Critical couplings of the tail 1/r³ − 1/r⁶ outside a hard core in four dimensions, from Birman–Schwinger traces

In the continuum in four dimensions, H = −∇² − g v(r) (ħ = 1, mass ½), with v(r) = 1/r³ − 1/r⁶ outside a hard core at r = 1, where the wavefunction vanishes. Bound states with ℓ = 0 appear at couplings g₁ < g₂ < …. Bound the first two from the sums Tₙ = Σⱼ gⱼ⁻ⁿ, then repeat for ℓ = 1 and for ℓ = 2.

Bounds are rounded outwards (lower ones down, upper ones up). Percentages come from the printed numbers.

At zero energy the decaying radial function is f/r², with f″ − f′/r = −g v f and f(∞) = 1. It fits the core when the Jost function D(g) = f(1) vanishes. In f = Σ(−g)ⁿfₙ, with f₀ = 1, the step from v fₙ to fₙ₊₁ turns r^(−p) into r^(2−p)/((p − 2)p). With D = Σ(−g)ⁿdₙ:

v f₀ = 1/r³ − 1/r⁶
f₁ = 1/(3r) − 1/(24r⁴)
d₁ = 1/3 − 1/24 = 7/24 ≈ 0.2916667
v f₁ = 1/(3r⁴) − 3/(8r⁷) + 1/(24r¹⁰)
f₂ = 1/(24r²) − 3/(280r⁵) + 1/(1920r⁸)
d₂ = 1/24 − 3/280 + 1/1920 = 141/4480 ≈ 0.03147321
v f₂ = 1/(24r⁵) − 11/(210r⁸) + 151/(13440r¹¹) − 1/(1920r¹⁴)
f₃ = 1/(360r³) − 11/(10080r⁶) + 151/(1330560r⁹) − 1/(322560r¹²)
d₃ = 1/360 − 11/10080 + 151/1330560 − 1/322560 = 19127/10644480 ≈ 0.001796894
d₄ ≈ 0.00006377981, d₅ ≈ 1.546494×10⁻⁶, d₆ ≈ 2.726539×10⁻⁸

Decimals are shown rounded, and later steps use unrounded values. D is the determinant Π(1 − g/gⱼ) of a positive kernel, so T₁ = d₁, T₂ = d₁T₁ − 2d₂, and so on by Newton's identities:

T₂ = 49/576 − 141/2240 = 223/10080 ≈ 0.02212302
T₃ = 223/34560 − 47/5120 + 19127/3548160 = 443/166320 ≈ 0.002663540
T₄ = 443/570240 − 10481/15052800 + 19127/36495360 − 29654477/116237721600 = 846497/2421619200 ≈ 0.0003495583
T₅ ≈ 0.00004700706, T₆ ≈ 6.371235×10⁻⁶

Positivity means Tₙ^(−1/n) < g₁ < Tₙ₋₁/Tₙ. By Bonferroni's inequalities, the first zero of D cut off at order n is a lower bound for odd n and an upper one for even n. A validated node count gives 7.34732 < g₁ < 7.34733, and brackets give each printed bound's relative error, from the middle of that interval.

n | Tₙ^(−1/n) | Tₙ₋₁/Tₙ | zero at order n
1 | 3.42 (53%) | none | 3.42 (53%)
2 | 6.72 (8.5%) | 13.19 (80%) | none
3 | 7.21 (1.9%) | 8.31 (13%) | 5.95 (19%)
4 | 7.313 (0.47%) | 7.62 (3.7%) | none
5 | 7.3378 (0.13%) | 7.437 (1.2%) | 7.254 (1.3%)
6 | 7.3445 (0.038%) | 7.379 (0.43%) | 7.358 (0.15%)

Four traces also define a 2×2 Ritz problem, (T₁ − gT₂)(T₃ − gT₄) = (T₂ − gT₃)², or g² − 67.35516g + 449.9397 = 0. Its roots G₁ ≈ 7.5196 and G₂ ≈ 59.836 give g₁ ≤ 7.52, 1.6 times closer than T₃/T₄, and g₂ ≤ 59.9. Taking G₂⁻⁴ ≈ 7.80×10⁻⁸ out of T₄ raises that trace's bound from 7.31341 to g₁ ≥ 7.31382, which removes 1.2% of its error. Taking G₁⁻² ≈ 0.017685 out of T₂ gives g₂ ≥ 15.0, which is 26% below the node count's g₂ ≈ 20.285.

For ℓ = 1, the divisor is (p − 2)(p + 2):
v f₀ = 1/r³ − 1/r⁶
f₁ = 1/(5r) − 1/(32r⁴)
d₁ = 1/5 − 1/32 = 27/160 = 0.16875
v f₁ = 1/(5r⁴) − 37/(160r⁷) + 1/(32r¹⁰)
f₂ = 1/(60r²) − 37/(7200r⁵) + 1/(3072r⁸)
d₂ = 1/60 − 37/7200 + 1/3072 = 2731/230400 ≈ 0.01185330
v f₂ = 1/(60r⁵) − 157/(7200r⁸) + 1259/(230400r¹¹) − 1/(3072r¹⁴)
f₃ = 1/(1260r³) − 157/(432000r⁶) + 1259/(26956800r⁹) − 1/(589824r¹²)
d₃ = 1/1260 − 157/432000 + 1259/26956800 − 1/589824 ≈ 0.0004752338
d₄ ≈ 0.00001249041
T₂ = 729/25600 − 2731/115200 = 1099/230400 ≈ 0.004769965
T₃ = 3297/4096000 − 8193/4096000 + 28696153/20127744000 ≈ 0.0002303889
T₄ ≈ 0.00003887813 − 0.00005653982 + 0.00008019570 − 0.00004996165 ≈ 0.00001257236
Then g² − 148.4095g + 2340.209 = 0, so 16.79 ≤ g₁ ≤ 17.94 and, from T₃, 25.9 ≤ g₂ ≤ 130.5.

For ℓ = 2, the divisor is (p − 2)(p + 4):
v f₀ = 1/r³ − 1/r⁶
f₁ = 1/(7r) − 1/(40r⁴)
d₁ = 1/7 − 1/40 = 33/280 ≈ 0.1178571
v f₁ = 1/(7r⁴) − 47/(280r⁷) + 1/(40r¹⁰)
f₂ = 1/(112r²) − 47/(15400r⁵) + 1/(4480r⁸)
d₂ = 1/112 − 47/15400 + 1/4480 = 1503/246400 ≈ 0.006099838
v f₂ = 1/(112r⁵) − 369/(30800r⁸) + 807/(246400r¹¹) − 1/(4480r¹⁴)
f₃ = 1/(3024r³) − 41/(246400r⁶) + 269/(11088000r⁹) − 1/(967680r¹²)
d₃ = 1/3024 − 41/246400 + 269/11088000 − 1/967680 = 49901/266112000 ≈ 0.0001875188
d₄ ≈ 3.896870×10⁻⁶
T₂ = 1089/78400 − 1503/123200 = 729/431200 ≈ 0.001690631
T₃ = 2187/10976000 − 4509/6272000 + 49901/88704000 = 5827/135828000 ≈ 0.00004289984
T₄ ≈ 5.0560530×10⁻⁶ − 0.0000103125734 + 0.0000221004287 − 0.0000155874799 ≈ 1.256428×10⁻⁶
Then g² − 266.2506g + 7745.351 = 0, so 29.87 ≤ g₁ ≤ 33.3 and, from T₃, 39.9 ≤ g₂ ≤ 234.

In these two cases node counts give g₁ ≈ 17.030 and 30.676, and g₂ ≈ 36.061 and 55.806, so g₂/g₁ goes from 2.76 to 2.12 and 1.82. Bargmann's 1/T₁ now falls short of g₁ by 65% and 72%, and T₂^(−1/2) by 15% and 21%. These intervals don't order the second ℓ = 0 level and the first ℓ = 2 level, which the node count puts at g ≈ 20.285 and 30.676.